Energy bounds for the spin-3/2 XX–Ising chain with bronze-mean bonds

An infinite chain has spins Sₙ of length 3/2 (ħ = 1). A bond of type A adds SˣₙSˣₙ₊₁ + SʸₙSʸₙ₊₁ to H, and one of type B adds 0.75 SᶻₙSᶻₙ₊₁. The letters are those of the infinite word that A → AAAB, B → A generates. Bound the ground-state energy per site, e.

Bounds are rounded outwards (lower ones down, upper ones up). Gaps come from the printed bounds.

The word begins AAABAAABAAABAAAABAAABAAA. The letter counts transform by [[3, 1], [1, 0]], with leading eigenvalue (3 + √13)/2, so A and B have frequencies (1 + √13)/6 and (5 − √13)/6. Counting longer words in the substituted ones gives theirs likewise. Share each term equally among the windows of three spins that hold it. H is the sum of the windows' operators, so e is at least the mean of their lowest levels.

bonds | frequency | operator | lowest level
AA | (−2 + √13)/3 | 0.5 (Sˣ₁Sˣ₂ + Sʸ₁Sʸ₂) + 0.5 (Sˣ₂Sˣ₃ + Sʸ₂Sʸ₃) | −2.5443
AB | (5 − √13)/6 | 0.5 (Sˣ₁Sˣ₂ + Sʸ₁Sʸ₂) + 0.375 Sᶻ₂Sᶻ₃ | −(9 + 2√465)/32 ≈ −1.6290
BA | (5 − √13)/6 | 0.375 Sᶻ₁Sᶻ₂ + 0.5 (Sˣ₂Sˣ₃ + Sʸ₂Sʸ₃) | −(9 + 2√465)/32 ≈ −1.6290

So e ≥ −2.1189.

On four spins equal shares give −2.0847. Shares may depend on the word, if they still add up along the chain. These optimized and rounded ones do better:

bonds | frequency | operator | lowest level
AAA | (−3 + √13)/2 | 0.2 (Sˣ₁Sˣ₂ + Sʸ₁Sʸ₂) + 0.6 (Sˣ₂Sˣ₃ + Sʸ₂Sʸ₃) + 0.2 (Sˣ₃Sˣ₄ + Sʸ₃Sʸ₄) | −2.5070
AAB | (5 − √13)/6 | 0.2 (Sˣ₁Sˣ₂ + Sʸ₁Sʸ₂) + 0.4 (Sˣ₂Sˣ₃ + Sʸ₂Sʸ₃) + 0.05 Sᶻ₃Sᶻ₄ | −1.5490
ABA | (5 − √13)/6 | 0.4 (Sˣ₁Sˣ₂ + Sʸ₁Sʸ₂) + 0.6 Sᶻ₂Sᶻ₃ + 0.4 (Sˣ₃Sˣ₄ + Sʸ₃Sʸ₄) | −2.3832
BAA | (5 − √13)/6 | 0.1 Sᶻ₁Sᶻ₂ + 0.4 (Sˣ₂Sˣ₃ + Sʸ₂Sʸ₃) + 0.2 (Sˣ₃Sˣ₄ + Sʸ₃Sʸ₄) | −1.5746

So e ≥ −2.0389.

From above, cut the chain into blocks in symmetrized ground states, so that cut bonds average to zero. For example, open blocks have ground energies −2.803 for A, −1.688 for B, −7.553 for AAA, −5.696 for AAB and −5.678 for ABA. Optimized cuts give e ≤ −1.302 for blocks of up to 2 spins, −1.779 for 4, −1.921 for 6 and −1.926 for 8. With up to six, the main blocks are AAA (65% of the spins) and AAAA (35%). After 6 substitutions A and B become blocks of 1549 and 469 spins that tile the chain with the frequencies of A and B. On them, matrix-product states of bond dimension 16 have energies of at most −2999.65 and −908.71, so the mean energy over the mean length gives e ≤ −1.936.

In the optimized lower bounds below, each window may pass to the next any operator on their common spins, which can beat the shares printed above. A gap is the distance to −1.936, as a fraction of |e| ≈ 1.936.

spins | words | equal shares | gap | optimized | gap | time
3 | 3 | −2.1189 | 9.4% | −2.050 | 5.9% | 0.3 s
4 | 4 | −2.0847 | 7.7% | −1.977 | 2.1% | 2 s

Hence −1.977 ≤ e ≤ −1.936. The lower bound comes from the optimized windows of four spins in this table, by a separate certificate that is not printed.